Ising model on the sodalite net, with J₁, J₂, J₃, J₅ and h

The infinite sodalite net has sites (2,1,0), (1,2,0), (2,0,1), (0,2,1), (1,0,2), (0,1,2), repeated with periods (2,2,2), (2,−2,2) and (−2,2,2), with metric R² = x² + y² + z². Each site has a spin σ = ±1, and H = Σ J σᵢσⱼ − Σ h σᵢ, counting each pair once, with couplings labelled by symmetry class.

class | R² | example | pairs per site
1 | 2 | (2,1,0) to (1,2,0) | 2
2 | 4 | (2,−1,0) to (2,1,0) | 1
3 | 6 | (1,2,0) to (2,0,1) | 4
5 | 10 | (−2,1,0) to (1,2,0) | 4

Bound the ground-state energy per site, E₀, for (J₁, J₂, J₃, J₅, h) = (3, 2, 1, −1, 15), (10, 5, 1, 2, 41) and (6, −3, 5, −5, 5).

With spatial averages M = ⟨σ⟩ and C = ⟨σᵢσⱼ⟩, the energy per site is E = 2J₁C₁ + J₂C₂ + 4J₃C₃ + 4J₅C₅ − hM. An inequality that holds in every state of a small cluster can be averaged over all the cluster's symmetry images. That makes it a linear constraint on these moments in any configuration, periodic or not. Below, a, b, c, … are the values on a cluster's sites, in order, and brackets give the classes of their pairs. Each step adds a constraint that the last optimum violates, and minimizes E again. The steps were picked from a wider search, with the final certificate known.

For (3, 2, 1, −1, 15), E = −15M + 6C₁ + 2C₂ + 4C₃ − 4C₅. Term by term, E ≥ −31 at the moments (M, C₁, C₂, C₃, C₅) = (1, −1, −1, −1, 1).
On the pair a (2,1,0), b (1,2,0) [in class 1], L₁ = ⟨(1−a)(1−b)⟩ = 1 − 2M + C₁ ≥ 0. It was −2 at the last optimum; now linear programming gives E ≥ −19 at (1, 1, −1, −1, 1).
On (1,2,0), (2,0,1) [in class 3], L₂ = ⟨(1−a)(1−b)⟩ = 1 − 2M + C₃ ≥ 0. It was −2; now E ≥ −16 at (0, −1, −1, −1, 1).
On the triangle a (2,−1,0), b (1,2,0), c (3,2,0) [bc in class 2; ab, ac in 5], ⟨(b+c−a)²⟩ = 3 + 2C₂ − 4C₅ ≥ 1, as the sum is odd, so L₃ = 1 + C₂ − 2C₅ ≥ 0. It was −2; now E ≥ −12 at (0, −1, −1, −1, 0).
On (2,1,0), (1,2,0), (2,0,1) [ab, ac in 1; bc in 3], (a+b+c)² ≥ 1 gives L₄ = 1 + 2C₁ + C₃ ≥ 0. It was −2; now E ≥ −31/3 at (1/3, −1/3, −1, −1/3, 0).
On (2,−1,0), (2,1,0) [in class 2], L₅ = ⟨(1−a)(1−b)⟩ = 1 − 2M + C₂ ≥ 0. It was −2/3, but (1/3, −1/3, −1/3, −1/3, 1/3) still reaches −31/3.
On the tetrahedron a (2,0,−1), b (2,1,0), c (1,2,0), d (2,0,1) [ab, bc, bd in 1; ad in 2; ac, cd in 3], ⟨(a+b+c+d−1)²⟩ = 5 − 8M + 6C₁ + 2C₂ + 4C₃ ≥ 1, so L₆ = 2 − 4M + 3C₁ + C₂ + 2C₃ ≥ 0. It was −4/3, but (1/3, −1/3, 1, −1/3, 1) still reaches −31/3.
On a (2,−1,0), b (2,1,0), c (1,2,0), d (3,2,0) [bc, bd in 1; ab, cd in 2; ac, ad in 5], ⟨(b+c+d−a−1)²⟩ = 5 − 4M + 4C₁ − 4C₅ ≥ 1, so L₇ = 1 − M + C₁ − C₅ ≥ 0. It was −2/3; now E ≥ −19/2 at (1/2, 0, 0, 0, 1/2).
On a (2,0,−1), b (2,1,0), c (1,2,0), d (3,2,0), e (2,0,1) [ab, bc, bd, be in 1; ae, cd in 2; ac, ad, ce, de in 3], ⟨(a+b+c+d+e−2)²⟩ = 9 − 20M + 8C₁ + 4C₂ + 8C₃ ≥ 1, so L₈ = 2 − 5M + 2C₁ + C₂ + 2C₃ ≥ 0. It was −1/2; now E ≥ −9 at (3/5, 1/5, 1/5, 1/5, 3/5).
The certificate is E + 9 = 2L₁ + 2L₂ + L₃ + 2L₇ + L₈, in which no term is negative. From above, a search of periodic cells suggests σ = −1 only at (2,1,0), (−1,2,0), (0,1,2), (2,0,3), with periods (2,2,2), (4,0,−4), (0,4,−4) (18-site cell). Per cell 16 of 36, 8 of 18, 28 of 72 and 16 of 72 pairs are antiparallel, and the moments are (5/9, 1/9, 1/9, 2/9, 5/9), so −9 ≤ E₀ ≤ −79/9. The gap, 2·(1/9) = 2/9, comes from L₂ = 1/9. The search did not close it.
Relative to the ordering energy (a uniformly random configuration’s energy minus this one’s), 79/9, the gap went 253%, 116%, 82%, 37%, 18%, 18%, 18%, 8.2%, 2.5%, and dropping one constraint widens it to 25% (L₂), 18% (L₇) or 8.2% (L₈). Dropping just L₁ or L₃ costs nothing. The simpler choice of σ = −1 only where 3x + z ≡ 1, 7 mod 8 (12-site cell) has moments (1/3, −1/3, 1/3, 0, 1/3), so the certificate's nonzero terms are L₂ = 1/3 and L₃ = 2/3, and it lies 2·(1/3) + 2/3 = 4/3 above the lower bound.

For (10, 5, 1, 2, 41), E = −41M + 20C₁ + 5C₂ + 4C₃ + 8C₅. With L₁ to L₈, E ≥ −29 at (0, −1, −1, 1, −1).
On the tetrahedron a (2,−1,0), b (2,1,0), c (1,2,0), d (2,0,1) [ad, bc, bd in 1; ab in 2; cd in 3; ac in 5], ⟨(a+b+c+d−1)²⟩ = 5 − 8M + 6C₁ + 2C₂ + 2C₃ + 2C₅ ≥ 1, so L₉ = 2 − 4M + 3C₁ + C₂ + C₃ + C₅ ≥ 0. It was −2; now E ≥ −77/3 at (2/3, 1/3, 1/3, 1/3, −1).
On (−2,1,0), (1,2,0) [in class 5], L₁₀ = ⟨(1−a)(1−b)⟩ = 1 − 2M + C₅ ≥ 0. It was −4/3; now E ≥ −62/3 at (1/3, −1/3, −1/3, 1, −1/3).
On the square a (2,0,−1), b (2,−1,0), c (2,1,0), d (2,0,1) [ab, ac, bd, cd in 1; ad, bc in 2], ⟨(a+b+c+d−1)²⟩ = 5 − 8M + 8C₁ + 4C₂ ≥ 1, so L₁₁ = 1 − 2M + 2C₁ + C₂ ≥ 0. It was −2/3; now E ≥ −142/7 at (3/7, −1/7, 1/7, 1/7, −1/7).
On a (2,0,−1), b (2,−1,0), c (2,1,0), d (1,2,0), e (3,2,0), f (2,0,1), add these lines, whose means follow the arrows:
  −3(a + d + e + f) − 5(b + c) → −22M
  2(ab + ac + bf + cd + ce + cf) → 12C₁
  3bc + af + de → 5C₂
  ad + ae + df + ef → 4C₃
  2(bd + be) → 4C₅
Over 2⁶ states the least sum is −9, so L₁₂ = 9 − 22M + 12C₁ + 5C₂ + 4C₃ + 4C₅ ≥ 0. It was −10/7; now E ≥ −79/4 at (1/4, −1/2, 1/2, 1/2, −1/2).
The certificate is E + 79/4 = (27/4)L₁ + (5/2)L₉ + 4L₁₀ + (5/8)L₁₁ + (3/8)L₁₂. Take σ = −1 only at (0,−1,−2), (0,1,−2), (0,3,−2), (−2,0,−1), (−1,−2,0), (1,−2,0), (3,−2,0), (1,2,0), (3,2,0), (5,2,0), (−2,0,1), (2,0,1), (0,1,2), (0,3,2), (0,5,2), (−2,0,3), (2,0,3), (2,0,5), with periods (4,4,4), (4,−4,4), (−4,4,4) (48-site cell). Per cell 72 of 96, 12 of 48, 48 of 192 and 144 of 192 pairs are antiparallel, which matches the optimum, so E₀ = −79/4.
Relative to the ordering energy, 79/4, the gap went 47%, 30%, 4.6%, 2.7%, 0, and dropping one constraint reopens it to 14% (L₁), 3.2% (L₉), 18% (L₁₀), 1.3% (L₁₁) or 2.7% (L₁₂). For general couplings the multipliers are (4J₁ − 6J₂ − 8J₃ − 8J₅ + h)/4 on L₁, (4J₁ − 2J₂ + 8J₅ − h)/2 on L₉, 4J₅ − 4J₃ on L₁₀, (4J₁ + 6J₂ − 40J₃ + 8J₅ − h)/8 on L₁₁ and (2J₂ + 8J₃ + h − 4J₁ − 8J₅)/8 on L₁₂. Varying h alone, the proof holds for 38 ≤ h ≤ 46. Below 38 the structure is beaten by σ = −1 only at (1,2,0), (3,2,0), (2,0,1), (0,1,2), (0,3,2), (2,0,3), with periods (4,0,0), (0,4,0), (0,0,4) (12-site cell), with moments (0, −1, 1, 1, −1). Above 46 it is beaten by σ = −1 only at (1,2,0), (2,0,1), (0,3,2), with periods (4,0,0), (0,4,0), (0,0,4) (12-site cell), with moments (1/2, 0, 0, 1/2, 0).

For (6, −3, 5, −5, 5), E = −5M + 12C₁ − 3C₂ + 20C₃ − 20C₅. With L₁ to L₁₂, E ≥ −43 at (0, 0, 1, −1, 1).
On (1,2,0), (2,0,1), (0,1,2) [all pairs in class 3], (a+b+c)² ≥ 1 gives L₁₃ = 1 + 3C₃ ≥ 0. It was −2; now E ≥ −32 at (−1/3, −1/3, 1, −1/3, 1).
On (2,−1,0), (2,1,0), (1,2,0) [bc in 1; ab in 2; ac in 5], (b+c−a)² ≥ 1 gives L₁₄ = 1 + C₁ − C₂ − C₅ ≥ 0. It was −4/3; now E ≥ −68/3 at (1/3, 0, 1/3, −1/3, 2/3).
On a (2,0,−1), b (2,−1,0), c (2,1,0), d (1,2,0), e (3,2,0), f (2,0,1) [ab, ac, bf, cd, ce, cf in 1; af, bc, de in 2; ad, ae, df, ef in 3; bd, be in 5], ⟨(a−b+c+d+e+f−1)²⟩ = 7 − 8M + 4C₁ + 2C₂ + 8C₃ − 4C₅ ≥ 1, so L₁₅ = 3 − 4M + 2C₁ + C₂ + 4C₃ − 2C₅ ≥ 0. It was −2/3; now E ≥ −199/9 at (0, −1/3, 1/9, −1/3, 5/9).
On a (2,0,−1), b (2,−1,0), c (2,1,0), d (−1,2,0), e (1,2,0), f (3,2,0), g (2,3,0), k (2,0,1), add:
  d − (a + c + e + f + k) → −4M
  2(ac + ce + cf + ck) − (ab + bk + eg + fg) → 4C₁
  2(ak + ef) − (bc + cg + de) → C₂
  2(ae + af + ek + fk) → 8C₃
  −(be + bf + cd) − 2(ag + dg + gk) → −9C₅
  bg − df → 0, in a further class 8′, with R² = 16
Over 2⁸ states the least sum is −8, so L₁₆ = 8 − 4M + 4C₁ + C₂ + 8C₃ − 9C₅ ≥ 0. It was −8/9; now E ≥ −21 at (−2/9, −1/3, 1/9, −1/3, 5/9).
On a (2,0,−1), b (2,−1,0), c (2,1,0), d (1,2,0), e (3,2,0), f (2,3,0), g (2,0,1), k (0,2,1), l (1,0,2), add:
  ac + cd + ce + cg + dk + gl − (ab + ef) → 4C₁
  −(bc + cf) → −2C₂
  ad + ae + ck + cl + eg + kl → 6C₃
  −(af + al + bd + be + ek + fg) → −6C₅
Over 2⁹ states the least sum is −6, so L₁₇ = 3 + 2C₁ − C₂ + 3C₃ − 3C₅ ≥ 0. It was −4/9; now E ≥ −178/9 at (1/3, 1/9, 5/9, −1/3, 5/9).
The certificate is E + 178/9 = (13/54)L₂ + (1/9)L₁₄ + (1/3)L₁₅ + (43/54)L₁₆ + (217/54)L₁₇. Take σ = −1 only where z ≡ 0 mod 3 (18-site cell). Per cell 16 of 36, 4 of 18, 48 of 72 and 16 of 72 pairs are antiparallel, which matches the optimum, so E₀ = −178/9.
Relative to the ordering energy, 178/9, the gap went 117%, 62%, 15%, 12%, 6.2%, 0, and dropping one constraint reopens it to 0.11% (L₁₄), 0.45% (L₁₅), 3.1% (L₁₆) or 6.2% (L₁₇). Dropping just L₂ costs nothing. The simpler choice of σ = −1 only where x ≡ 0 mod 4 (12-site cell) has moments (1/3, 1/3, 1, −1/3, 1/3), so the certificate's nonzero terms are L₁₅ = 4/3, L₁₆ = 10/3 and L₁₇ = 2/3, and it lies (1/3)·(4/3) + (43/54)·(10/3) + (217/54)·(2/3) = 52/9 above the lower bound.

The searches whose results were kept took 1 s.